Closed-form bounds for a benzenoid C₃₃H₁₉ radical of eight rings in the Hubbard model

The molecule is C₃₃H₁₉, with the SMILES [CH]1C=CC=C2C1=CC=C1C=C3C(=CC4=C5C=CC6=CC=CC=C6C5=CC5=CC=CC3=C54)C=C21. Its 33 carbons, numbered in that order, have one π orbital each, and the 40 bonds are 1–2–…–31, 32–33, 1–6, 5–33, 9–33, 11–30, 12–32, 14–31, 15–24, 18–23 and 26–31. The Hamiltonian is H = −t Σ hᵢⱼ + U Σ nᵢ↑nᵢ↓, where hᵢⱼ = Σσ (c†ᵢσ cⱼσ + h.c.) hops along a bond. Here t = 1 and U = 4, so energies are in units of t.

We bracket E₀, the lowest energy of this finite lattice model with 33 π electrons, from the bond graph and its spectrum. Working figures are rounded, while bounds come from interval arithmetic.

Bounds are rounded outwards (lower ones down, upper ones up), and working figures to the nearest. Gaps and percentages come from the printed bounds.

The graph is bipartite, with the 17 atoms 1, 3, 5, 7, 9, 11, 13, 15, 17, 19, 21, 23, 25, 27, 29, 31 and 32 on one sublattice and 16 on the other, so by Lieb's theorem the ground state has spin 1/2. Its adjacency matrix A has one zero eigenvalue, and the others are ±x, where y = x² solves y¹⁶ − 40y¹⁵ + 719y¹⁴ − … + 6652 = 0. So x = 2.6071, 2.4410, 2.2738, 1.9967, 1.8320, 1.6834, 1.4945, 1.4142, 1.3480, 1.1983, 1.1460, 1.0462, 0.8489, 0.7313, 0.6886 and 0.5230. Dropping the repulsion gives E₀ ≥ −2Σx ≥ −46.547.

At half filling the repulsion equals 2Σ(nᵢ − 1)². Give each atom all of its repulsion and half of each hop. Its d neighbours act as one orbital with hopping √d/2, so that star's lowest energy is 1 − √(1 + d). With 19 of degree 2 and 14 of degree 3, E₀ ≥ −19×0.7321 − 14×1.0000 = −27.9099.

Langer and Mattis's bound splits H − 33 by spin, into two copies of Tσ + Σsᵢ(nᵢσ − ½), where Tσ is one spin's hopping and sᵢ = 2nᵢ,−σ − 1 = ±1 is conserved. With s the diagonal matrix of those signs, each is at least −½tr√(A² + 1 − (As + sA)). Changing sign on one sublattice reverses only the last term, so by concavity it can be dropped:
E₀ ≥ 33 − tr√(A² + 1) ≈ 33 − 2(2.7923 + 2.6379 + 2.4840 + 2.2331 + 2.0872 + 1.9580 + 1.7982 + 1.7320 + 1.6784 + 1.5607 + 1.5210 + 1.4473 + 1.3117 + 1.2389 + 1.2142 + 1.1285) − 1 = −25.6468, and the certified bound is E₀ ≥ −25.647.

Counting closed walks avoids the eigenvalues. From tr A² = 80, Jensen's inequality gives E₀ ≥ 33 − 33√(80/33 + 1) ≥ −28.066. The graph has 40 bonds, 61 two-bond paths, 94 three-bond paths, 14 three-armed stars and eight 6-cycles, so tr A⁴ = 2×40 + 4×61 = 324 and tr A⁶ = 2×40 + 12×61 + 6×94 + 12×14 + 12×8 = 1640. The Gauss rule with these moments of y = x² has nodes at the roots of 1073y² − 7050y + 6556, 1.1213 and 5.4491, with weights 23.0648 and 9.9352. It can only overestimate √(y + 1), whose fourth derivative is negative, so E₀ ≥ −25.824, which recovers 93% of the 2.419 that Jensen lost.

For upper bounds, let the two spins fill the negative levels of −A with opposite staggered potentials ±Δ. At Δ = 1.5, with ω = √(x² + Δ²), each eigenvalue ±x contributes −x²/ω to the hopping energy and Δ/ω to the total staggered moment.

x | eigenvalues | ω | x²/ω | Δ/ω
2.6071 | 2 | 3.008 | 2.260 | 0.499
2.4410 | 2 | 2.865 | 2.080 | 0.524
2.2738 | 2 | 2.724 | 1.898 | 0.551
1.9967 | 2 | 2.497 | 1.597 | 0.601
1.8320 | 2 | 2.368 | 1.417 | 0.633
1.6834 | 2 | 2.255 | 1.257 | 0.665
1.4945 | 2 | 2.117 | 1.055 | 0.709
1.4142 | 2 | 2.062 | 0.970 | 0.727
1.3480 | 2 | 2.017 | 0.901 | 0.744
1.1983 | 2 | 1.920 | 0.748 | 0.781
1.1460 | 2 | 1.888 | 0.696 | 0.794
1.0462 | 2 | 1.829 | 0.598 | 0.820
0.8489 | 2 | 1.724 | 0.418 | 0.870
0.7313 | 2 | 1.669 | 0.320 | 0.899
0.6886 | 2 | 1.651 | 0.287 | 0.909
0.5230 | 2 | 1.589 | 0.172 | 0.944
0.0000 | 1 | 1.500 | 0.000 | 1.000

The hopping energy is −33.348, and the moment per atom is m = 0.7376. Each atom's double occupancy is (1 − mᵢ²)/4, and uneven moments only lower the total, so this spin-density wave's repulsion is at most 33(1 − m²) ≈ 15.046, and E₀ ≤ −18.302. A self-consistent unrestricted determinant reaches −18.358, with |n↑ − n↓| = 0.77 (1, 7, 8, 10, 13, 17, 19, 25, 27, 29, 32), 0.76 (2, 3, 4, 16, 20, 21, 22, 28), 0.68 (5, 11, 14, 15, 23, 24, 30, 33) and 0.67 (6, 9, 12, 18, 26, 31) on the atoms in brackets.

A product of singlets puts the six-electron ground state on the hexagons {1, 2, 3, 4, 5, 6}, {9, 10, 11, 12, 32, 33}, {14, 15, 24, 25, 26, 31} and {18, 19, 20, 21, 22, 23} (at most −3.6687 each) and the two-electron one on 7–8, 16–17, 27–28 and 29–30 (2 − √8 = −0.8284 each), and leaves one electron on atom 13. The other 12 bonds average to zero, so E₀ ≤ −17.988.

With the unrestricted determinant, −25.647 ≤ E₀ ≤ −18.358, a gap of 40% of that state's binding energy from separate atoms. Redoing the closed-form constructions at other U gives:

U | E₀ ≥ | ≤ spin-density wave | ≤ product of singlets | gap to the best of these
0.5 | −42.758 | −42.425 | −36.163 | 0.78%
1 | −39.378 | −38.304 | −32.650 | 2.8%
2 | −33.712 | −30.123 | −26.581 | 12%
8 | −16.718 | −9.758 | −10.080 | 66%
16 | −9.450 | −4.968 | −5.226 | 81%